Temple and Lehmann bounds for the isochrone potential in the p wave

In the continuum in three dimensions, H = −½∇² + V(r) (ħ = 1, unit mass), with V(r) = −100/(1 + √(1 + r²)). Bound the lowest level E with ℓ = 1, using N-term polynomials in r times r² e^(−3r) or in r² times r² e^(−1.75r²) as reduced radial functions. Errors are relative to the binding energy.

Bounds are rounded outwards (lower ones down, upper ones up), and Temple's parameter ρ is rounded down. Errors and the gap come from the printed numbers; errors marked "under" are worst cases, rounded up.

Temple's bound, E ≥ ⟨H⟩ − σ²/(ρ − ⟨H⟩) with σ² = ⟨H²⟩ − ⟨H⟩², follows from (H − E)(H − ρ) ≥ 0. It needs a ρ above ⟨H⟩ and no higher than the rest of this sector's spectrum. Interval arithmetic shows V + 1/r² ≥ −24.8291 + 0.4099095/sinh²(0.65r) − 24.5873875 sech²(0.65r). That Pöschl–Teller potential, a constant plus ½[α²s(s − 1)/sinh²(αr) − α²b(b + 1) sech²(αr)] with α = 0.65, s = 1.98 and b = 10.3, adds ½[−α²(b − s − 2n)²] to that constant for n nodes. It therefore has its second level at −24.8291 + ½[−(0.65·6.32)²] ≈ −33.267, so take ρ = −33.3. For reference, node counting gives −39.3610933 < E < −39.3610931. The tables give the N-term Ritz upper bound, that state's variance and Temple bound, and Lehmann's lower bound. Brackets give errors from the middle of the node count's interval.

For u = r² e^(−3r), Hu/u = 6/r − 4.5 − 100/(1 + √(1 + r²)). ⟨1/r⟩ = 3/2 = 1.5 and ⟨1/(1 + √(1 + r²))⟩ ≈ 0.4335308, so ⟨H⟩ ≈ −38.85308. The square is 36/r² − 54/r + 20.25 − 1200/(r(1 + √(1 + r²))) + 900/(1 + √(1 + r²)) + 10000/(1 + √(1 + r²))², so ⟨H²⟩ ≈ 108.000 − 81.000 + 20.250 − 812.865 + 390.178 + 1896.743 ≈ 1521.306 and σ² ≈ 11.744. Temple subtracts 11.744/5.5531 ≈ 2.115.
With u normalized and ru added, the matrices of 1, H and H² are S ≈ [[1, 0.833333], [0.833333, 0.833333]], H ≈ [[−38.8531, −32.3327], [−32.3327, −31.2954]] and G ≈ [[1521.31, 1256.55], [1256.55, 1184.09]]. From the unrounded entries, Ritz's equation is λ² + 70.4531λ + 1227.74 ≈ 0. Lehmann's bound, the best Temple bound in the span, is the root below ρ of det(G − ρH − λ(H − ρS)), here λ² + 40.9430λ + 46.1370 ≈ 0.
N | Ritz | its σ² | its Temple bound | Lehmann
1 | −38.85 (1.3%) | 11.7 | −41.0 (4.2%) | −41.0 (4.2%)
2 | −38.85 (1.3%) | 12.46 | −41.1 (4.4%) | −39.79 (1.1%)
3 | −39.238 (0.31%) | 1.853 | −39.56 (0.51%) | −39.422 (0.15%)
4 | −39.343 (0.046%) | 1.14 | −39.54 (0.45%) | −39.420 (0.15%)
6 | −39.3540 (0.018%) | 0.301 | −39.404 (0.11%) | −39.3666 (0.014%)
8 | −39.36074 (0.00090%) | 0.0556 | −39.3700 (0.023%) | −39.3638 (0.0069%)
At N = 8 (2.2 s), the Ritz state's innermost 1% of probability carries 84% of σ², and its outermost 1% carries 2%.

For u = r² e^(−1.75r²), Hu/u = 8.75 − 6.125r² − 100/(1 + √(1 + r²)). ⟨r²⟩ = 5/7 ≈ 0.714285714 and ⟨1/(1 + √(1 + r²))⟩ ≈ 0.437101169, so ⟨H⟩ ≈ −39.3351169. The square is 76.5625 − 107.1875r² + 37.515625r⁴ − 1750/(1 + √(1 + r²)) + 1225r²/(1 + √(1 + r²)) + 10000/(1 + √(1 + r²))², so ⟨H²⟩ ≈ 76.562500 − 76.562500 + 26.796875 − 764.927046 + 366.226507 + 1919.471907 ≈ 1547.56824 and σ² ≈ 0.31682. Temple subtracts 0.31682/6.0351 ≈ 0.05250.
Adding r²u gives S ≈ [[1, 0.714286], [0.714286, 0.714286]], H ≈ [[−39.3351, −28.021], [−28.021, −26.6942]] and G ≈ [[1547.57, 1100.06], [1100.06, 1004.34]]. From the unrounded entries, Ritz's equation is λ² + 72.32714λ + 1297.717 ≈ 0. Lehmann's is λ² + 68.26430λ + 1137.436 ≈ 0.
N | Ritz | its σ² | its Temple bound | Lehmann
1 | −39.335 (0.066%) | 0.317 | −39.388 (0.068%) | −39.388 (0.068%)
2 | −39.3395 (0.055%) | 0.276 | −39.386 (0.063%) | −39.383 (0.056%)
3 | −39.36049 (0.0015%) | 0.0145 | −39.3629 (0.0046%) | −39.3625 (0.0036%)
4 | −39.360787 (0.00078%) | 0.00760 | −39.36205 (0.0024%) | −39.36194 (0.0022%)
6 | −39.3610855 (0.000020%) | 0.0002876 | −39.361133 (0.00010%) | −39.361131 (0.000096%)
8 | −39.36109289 (under 2×10⁻⁶%) | 0.0000155 | −39.3610955 (5.8×10⁻⁶%) | −39.3610954 (5.6×10⁻⁶%)
At N = 8 (2.1 s), the Ritz state's innermost 1% of probability carries 17% of σ², and its outermost 1% carries 29%. The node count's ρ = −33.2 would take Lehmann's bound to −39.3610953 (5.3×10⁻⁶%).

With ρ = −33.3, the tables give at best −39.3610954 ≤ E ≤ −39.36109289, a gap of 6.4×10⁻⁶%.